Bounds on the width of the lowest band of a planar rotor in the potential −2 cos 3φ − 8 cos 4φ

A planar rotor has H = (n − g)² + V in units of its rotational constant, with V = −2 cos 3φ − 8 cos 4φ and n = −i d/dφ on functions of period 2π. A flux of g quanta threads its ring. Bound the width of the lowest band, Δ, which is the ground energy at g = ½ minus that at g = 0.

Bounds, including derived ones, are rounded outwards (lower ones down, upper ones up). The relative width of Δ's interval comes from the printed numbers.

Gauging g away makes ψ periodic at g = 0 and antiperiodic at g = ½. Let E₀ be the lowest periodic level, and E₊ and E₋ the lowest even and odd antiperiodic ones, so that Δ = min(E₊, E₋) − E₀. In z = cos φ, V = −64z⁴ − 8z³ + 64z² + 6z − 8. Each of these states has the sign of a known function G, so μₜ = ∫zᵗ Gψ dφ are moments of a positive measure (Handy and Bessis). Write (H − E)Gh = GR, with primes for d/dz. Then ∫GRψ = 0 for h = zᵗ is their recursion, and their Hankel minors are nonnegative.
For E₀, with G = 1 and μ₀ = 1:
  R = (z² − 1)h″ + zh′ + (−64z⁴ − 8z³ + 64z² + 6z − 8 − E)h
  −64μₜ₊₄ − 8μₜ₊₃ + 64μₜ₊₂ + 6μₜ₊₁ + [(t² − 8) − E]μₜ − t(t − 1)μₜ₋₂ = 0
  μ₄ = (−8 − E + 6μ₁ + 64μ₂ − 8μ₃)/64
  μ₅ = (8 + E − 62μ₁ − 8Eμ₁ − 16μ₂ + 520μ₃)/512
  μ₆ = (−648 − 65E + 446μ₁ + 8Eμ₁ + 3856μ₂ − 64Eμ₂ − 648μ₃)/4096
  μ₂μ₄ − μ₃² = (−8μ₂ − Eμ₂ + 6μ₁μ₂ + 64μ₂² − 8μ₂μ₃ − 64μ₃²)/64 ≥ 0
For E₊, with G = cos(φ/2) and μ₀ = 1:
  R = (z² − 1)h″ + (2z − 1)h′ + (−64z⁴ − 8z³ + 64z² + 6z − 7.75 − E)h
  −64μₜ₊₄ − 8μₜ₊₃ + 64μₜ₊₂ + 6μₜ₊₁ + [0.25(4t² + 4t − 31) − E]μₜ − tμₜ₋₁ − t(t − 1)μₜ₋₂ = 0
  μ₄ = (−31 − 4E + 24μ₁ + 256μ₂ − 32μ₃)/256
  μ₅ = (−1 + 4E − 208μ₁ − 32Eμ₁ − 64μ₂ + 2080μ₃)/2048
  μ₆ = (−2495 − 260E + 1232μ₁ + 32Eμ₁ + 16000μ₂ − 256Eμ₂ − 2592μ₃)/16384
  μ₂μ₄ − μ₃² = (−31μ₂ − 4Eμ₂ + 24μ₁μ₂ + 256μ₂² − 32μ₂μ₃ − 256μ₃²)/256 ≥ 0
For E₋, with G = sin(φ/2) and μ₀ = 1:
  R = (z² − 1)h″ + (2z + 1)h′ + (−64z⁴ − 8z³ + 64z² + 6z − 7.75 − E)h
  −64μₜ₊₄ − 8μₜ₊₃ + 64μₜ₊₂ + 6μₜ₊₁ + [0.25(4t² + 4t − 31) − E]μₜ + tμₜ₋₁ − t(t − 1)μₜ₋₂ = 0
  μ₄ = (−31 − 4E + 24μ₁ + 256μ₂ − 32μ₃)/256
  μ₅ = (63 + 4E − 208μ₁ − 32Eμ₁ − 64μ₂ + 2080μ₃)/2048
  μ₆ = (−2559 − 260E + 2256μ₁ + 32Eμ₁ + 16000μ₂ − 256Eμ₂ − 2592μ₃)/16384
  μ₂μ₄ − μ₃² = (−31μ₂ − 4Eμ₂ + 24μ₁μ₂ + 256μ₂² − 32μ₂μ₃ − 256μ₃²)/256 ≥ 0

An h with R > 0 contradicts this, and so excludes E. For G = cos(φ/2) and E = −3,
  h = z⁸ − z⁶ − z⁵ + 1.5z⁴ + 0.8z³ − 0.8z² − 0.4z + 0.4035
  h′ = 8z⁷ − 6z⁵ − 5z⁴ + 6z³ + 2.4z² − 1.6z − 0.4
  h″ = 56z⁶ − 30z⁴ − 20z³ + 18z² + 4.8z − 1.6
  R = −64z¹² − 8z¹¹ + 128z¹⁰ + 78z⁹ − 84.75z⁸ − 141.2z⁷ + 41.55z⁶ + 72.95z⁵ − 11.149z⁴ − 13.828z³ + 2.024z² + 0.321z + 0.083375
R is positive for −1 < z < 1. As h > 0 too, the local energy E + R/h exceeds E, and E₊ > −3 (Barta).
The table has the best bounds found as more moments are used, each with an exactly checked h. Diagonalization guides the search for E.

moments up to | E₀ | E₊ | E₋ | Δ | seconds
z⁴ | [−10.01, 9.54] | [−9.76, 9.81] | [−9.77, 9.75] | ≤ 19.8 | 0.1
z⁶ | [−9.23, 7.17] | [−7.87, 8.49] | [−7.63, 7.12] | ≤ 16.4 | 0.1
z⁸ | [−4.72, 0.03] | [−4.53, 0.43] | [−3.21, 1.81] | ≤ 5.15 | 0.1
z¹⁰ | [−4.32, 0.01] | [−3.80, 0.33] | [−2.63, −0.28] | ≤ 4.04 | 0.2
z¹² | [−3.00, −1.81] | [−2.90, −2.16] | [−1.73, −1.31] | ≤ 0.84 | 0.2
z¹⁶ | [−2.667, −2.622] | [−2.654, −2.628] | [−1.539, −1.525] | ≤ 0.039 | 0.2
z²⁰ | [−2.6454, −2.6442] | [−2.64159, −2.64106] | [−1.53223, −1.53198] | [0.00261, 0.00434] | 0.3
z²⁴ | [−2.644804, −2.644789] | [−2.6413345, −2.6413275] | [−1.5321059, −1.5321033] | [0.0034545, 0.0034765] | 0.5
z²⁸ | [−2.64479637, −2.64479623] | [−2.641331084, −2.641331023] | [−1.532104664, −1.532104645] | [0.003465146, 0.003465347] | 0.8

The last interval for Δ has a width of 5.8×10⁻⁵ times its midpoint. At g = ½ the ground state is even about φ = 0 in this gauge, and the first excitation energy lies in [1.109226359, 1.109226439].

The same method gives Δ as the moment of inertia is scaled, with V and the unit of energy kept. The factor 3 was not tried, as diagonalization gives too small a Δ there.

factor | Δ
0.5 | [0.19328, 0.19342]
1 | [0.003465146, 0.003465347]
2 | [0.000001201032, 0.000001201127]